The mean repulsion in the lowest ²D level of Ar¹⁵⁺, from bounds on energies

Ar¹⁵⁺ has three electrons around a clamped point nucleus of charge Z = 18. In the continuum, H = Σᵢ(pᵢ²/2 − 18/rᵢ) + Σᵢ<ⱼ 1/rᵢⱼ hartree. The sector ²D has spin 1/2, L = 2 and even parity, with multiplets at E₁ ≤ E₂ ≤ …. Enclose the mean of A = Σᵢ<ⱼ 1/rᵢⱼ in the exact state at E₁.

Bounds are rounded outwards (lower ones down, upper ones up), with the last percentage rounded down. Widths and that percentage come from the printed numbers.

Let E(s) be the lowest ²D level of H + sA. Using the exact state as a trial function for it gives E(s) ≤ E₁ + s⟨A⟩. So an upper bound on E₁ and a lower bound on E(s) confine ⟨A⟩, from below if s > 0 and from above if s < 0. With 300 Gaussians exp(−Σ aᵢⱼ rᵢ·rⱼ) times (uₓ + iu_y)(vₓ + iv_y), with u and v linear in the rᵢ, projected on ²D, E₁ ≤ −327.13522. That state has ⟨A⟩ = 14.488, which isn't a bound. A separate calculation gives E₁ ≥ −327.137 and E₂ ≥ −320.915.

The free step is s = −1, where the sector begins with 1s²3d at −342. It gives ⟨A⟩ ≤ 14.865. For comparison, unscreened orbitals (1s²3d) have, in Slater integrals, F⁰(1s,1s) + 2F⁰(1s,3d) − G²(1s,3d)/5 = (5/8 + 1819/8192 − 81/327680)Z ≈ 0.8468Z = 15.242.

Smaller steps need Temple's inequality, and so a lower bound ρ on the second level of H + sA. For s > 0, A ≥ 0 lets ρ stay at −320.915. For s < 0, H + sA = (1 − |s|)H + |s|(H − A), so ρ = −320.915(1 − |s|) − 342|s| will do. We reoptimize the Gaussians for each s, and use the form of the inequality that weights the residual by inverse kinetic energy, in ball arithmetic. The sixth column is the width of E(s)'s enclosure divided by the size of s.
s | ρ | E(s) ≤ | E(s) ≥ | ⟨A⟩ | width per step | seconds
−0.2 | −325.132 | −330.04781 | −330.04994 | ≤ 14.5736 | 0.011 | 27
−0.05 | −321.970 | −327.86054 | −327.86226 | ≤ 14.5408 | 0.034 | 26
−0.02 | −321.337 | −327.42513 | −327.42678 | ≤ 14.5780 | 0.083 | 26
−0.005 | −321.021 | −327.20767 | −327.20929 | ≤ 14.814 | 0.32 | 25
0.005 | −320.915 | −327.06280 | −327.06445 | ≥ 14.154 | 0.33 | 25
0.02 | −320.915 | −326.84562 | −326.84733 | ≥ 14.3945 | 0.086 | 26
0.05 | −320.915 | −326.41179 | −326.41364 | ≥ 14.4316 | 0.037 | 26
0.2 | −320.915 | −324.25278 | −324.25591 | ≥ 14.3965 | 0.016 | 27

The best steps are 0.05 and −0.05, so 14.4316 ≤ ⟨A⟩ ≤ 14.5408, a width of 0.75% of 14.488. At s = 0 the same inequality gives E₁ ≥ −327.13686, a width of only 0.0016. The upper bounds at s = 0 and ±0.2 bend as −0.38s², so a step costs about 0.38|s| + 0.0016/|s|. That is least at |s| = 0.065, where the two sides add up to 0.099, against the actual 0.11.

With −327.13686 ≤ E₁ ≤ −327.13522, the virial theorem 2E₁ = ⟨A⟩ − 18⟨Σ1/rᵢ⟩ puts ⟨Σ1/rᵢ⟩ in [37.1501, 37.1564], against 38.00 without repulsion. By Jensen's inequality the mean distance between two electrons is at least 3/14.5408 ≥ 0.206, and the trial state's is 0.483. The unscreened 15.242 is at least 4.8% too high.